Free energy of the Ising model with couplings of both signs on the trellis lattice with two types of bond

The infinite trellis lattice has sites A and B in each cell (x,y). With a bare letter meaning cell 0, the bonds of type 1 are the translates of A–B, A–B(−1,0) and A–B(0,−1); those of type 2 are the translates of A–A(1,0) and B–B(1,0). Each site has a spin + or −, and δᵢⱼ is 1 for equal spins and 0 otherwise. The Boltzmann weight has a factor (3/5)^δᵢⱼ for each bond of type 1 and (11/10)^δᵢⱼ for each bond of type 2. Up to a shift of the energy's zero, that is H = −ΣJσᵢσⱼ with βJ₁ = −0.255 and βJ₂ = 0.048. Z sums these weights on a box of N sites with free boundaries. Bound p = lim (ln Z)/N, which is −βf per site.

Bounds are rounded outwards (lower ones down, upper ones up). Gaps and percentages come from the printed numbers.

The best product state found is uniform. By Gibbs–Bogoliubov, p is at least any state's entropy plus its mean log weight, here ln 2 + (3/4) ln(3/5) + (1/2) ln(11/10), so p ≥ 0.3576.

Order the sites by y, then x, then letter, and write the weight as a product of one factor W per site, which depends on that site and on a few earlier ones, its shield. Summing over the last site turns its W into a number R(shield), and so on backwards, so each site multiplies Z by between min R and max R. Moving a positive factor from some sites in one W to their translates in another leaves p unchanged, and can make R more even. Each site is numbered 0, and its shield 1, 2, … is the first k of its list, but always includes those before the semicolon, with which it interacts.
A: B(−1,0), A(−1,0), B(0,−1); B(1,−1), B(2,−1), B(3,−1), B(−2,0), B(4,−1), B(−3,0), B(5,−1), B(−4,0), B(6,−1)
B: A, B(−1,0); B(1,−1), B(2,−1), B(3,−1), B(−2,0), B(4,−1), B(−3,0), B(5,−1), B(−4,0), B(6,−1), B(−5,0)
Shield states are listed up to reversing all spins.

With nothing moved, only the sites that interact with site 0 matter.
A: W = (3/5)^(δ₀₁ + δ₀₃) · (11/10)^δ₀₂, so R(+++) = 99/250 + 1 = 349/250, R(++−) = R(+−−) = 33/50 + 3/5 = 63/50, R(+−+) = 9/25 + 11/10 = 73/50.
B: W = (3/5)^δ₀₁ · (11/10)^δ₀₂, so R(++) = 33/50 + 1 = 83/50, R(+−) = 3/5 + 11/10 = 17/10.
Hence 63/50 × 83/50 ≤ e^(2p) ≤ 73/50 × 17/10, and 0.368 ≤ p ≤ 0.455.

At k = 2, move factors from 1,2 of B to 0,1 of A.
A: W = (3/5)^(δ₀₁ + δ₀₃) · (11/10)^δ₀₂ · (31/32)^δ₀₁, so R(+++) = 0.384 + 1 = 1.384, R(++−) = 0.639 + 0.600 = 1.239, R(+−+) = 0.349 + 1.100 = 1.449, R(+−−) = 0.581 + 0.660 = 1.241.
B: W = (3/5)^δ₀₁ · (11/10)^δ₀₂ · (32/31)^δ₁₂, so R(++) = 528/775 + 32/31 = 1328/775, R(+−) = 3/5 + 11/10 = 17/10.
Hence, rounding outwards, 1.239 × 17/10 ≤ e^(2p) ≤ 1.449 × 1328/775, and 0.372 ≤ p ≤ 0.455.

At k = 3, move factors from 1,2 of A to 0,1 of B; 1,3 of A to 0,3 of B and 1,2 of B to 0,1 of A.
A: W = (3/5)^(δ₀₁ + δ₀₃) · (11/10)^δ₀₂ · (39/38)^δ₁₂ · (7/8)^δ₁₃ · (46/47)^δ₀₁, so R(+++) = 0.348 + 0.898 = 1.246, R(++−) = 0.663 + 0.616 = 1.279, R(+−+) = 0.308 + 0.963 = 1.271, R(+−−) = 0.587 + 0.660 = 1.247.
B: W = (3/5)^δ₀₁ · (11/10)^δ₀₂ · (38/39)^δ₀₁ · (8/7)^δ₀₃ · (47/46)^δ₁₂, so R(+++) = 0.751 + 1.022 = 1.773, R(++−) = 0.657 + 1.168 = 1.825, R(+−+) = 0.668 + 1.100 = 1.768, R(+−−) = 0.585 + 1.257 = 1.842.
Hence, rounding outwards, 1.246 × 1.768 ≤ e^(2p) ≤ 1.279 × 1.842, and 0.394 ≤ p ≤ 0.429.

At k = 4, move factors from 2,3 of A to 0,4 of A; 1,2 of A to 0,1 of B; 1,3 of A to 0,3 of B; 3,4 of A to 2,0 of B; 1,2 of B to 0,1 of A and 1,3 of B to 0,4 of A.
A: W = (3/5)^(δ₀₁ + δ₀₃) · (11/10)^δ₀₂ · (48/49)^(δ₀₄ − δ₂₃) · (41/40)^δ₁₂ · (7/8)^δ₁₃ · (75/76)^δ₃₄ · (34/35)^δ₀₁ · (28/29)^δ₀₄, so R(++++) = 1.232, R(+++−) = 1.218, R(++−+) = 0.622 + 0.615 = 1.237, R(++−−) = 1.223, R(+−++) = 1.235, R(+−+−) = 1.216, R(+−−+) = 1.237, R(+−−−) = 0.587 + 0.629 = 1.216.
B: W = (3/5)^δ₀₁ · (11/10)^δ₀₂ · (40/41)^δ₀₁ · (8/7)^δ₀₃ · (76/75)^δ₀₂ · (35/34)^δ₁₂ · (29/28)^δ₁₃, so R(++++) = R(+++−) = 0.795 + 1.066 = 1.861, R(++−+) = R(++−−) = 0.672 + 1.176 = 1.848, R(+−++) = R(+−+−) = 0.693 + 1.154 = 1.847, R(+−−+) = R(+−−−) = 0.585 + 1.274 = 1.859.
Hence, rounding outwards, 1.216 × 1.847 ≤ e^(2p) ≤ 1.237 × 1.862, and 0.404 ≤ p ≤ 0.418.

Next, arbitrary moved factors are optimized for each side separately, the lower one by a local search. The upper bound is then the Markov entropy decomposition, which replaces the entropy per site by that of a site given its shield. Gaps are relative to Δ = p − 0.3577, the gain over uniformly random states, which is 0.0531 at the midpoint of the best bounds.
k | shield states | p ≥ | p ≤ | gap/Δ | time
2 | 6 | 0.375 | 0.444 | 130% | 0.05 s
3 | 8 | 0.395 | 0.425 | 56% | 0.05 s
4 | 16 | 0.4088 | 0.4128 | 7.5% | 0.08 s
5 | 32 | 0.41029 | 0.41128 | 1.9% | 0.06 s
6 | 64 | 0.41058 | 0.41096 | 0.72% | 0.08 s
8 | 256 | 0.410735 | 0.410790 | 0.10% | 0.1 s
10 | 1,024 | 0.4107580 | 0.4107665 | 0.016% | 0.8 s
12 | 4,096 | 0.4107615 | 0.4107630 | 0.0028% | 16 s

Adding B(1,−1) for A and B(2,−1) for B at k = 4 divides the gap by 7.5, while adding B(1,−1) for B at k = 3 removes 57% of it. The Bethe approximation, 0.4072, lies 6.7% of Δ below the best lower bound. At k = 8, the upper bound is 0.455 with nothing moved, no better with one-site factors, 0.410854 with pairs, no better with triples and 0.410790 with four-site factors, as with all factors.

The local distribution that attains the k = 12 upper bound has, uncertified, ⟨δᵢⱼ⟩ = 0.365 on type 1 and ⟨δᵢⱼ⟩ = 0.562 on type 2, against 0.500 and 0.500 in the product state. With the weight (11/10)^(δᵢⱼ) changed to w^(δᵢⱼ), w = 220/201 gives p ≤ 0.4079632 and w = 2211/2000 gives p ≤ 0.4135704. As p is convex in ln w, with slope ⟨δᵢⱼ⟩ on type 2, chords to p ≥ 0.4107615 prove 0.5610 ≤ ⟨δᵢⱼ⟩ ≤ 0.5632, averaged over bonds of type 2.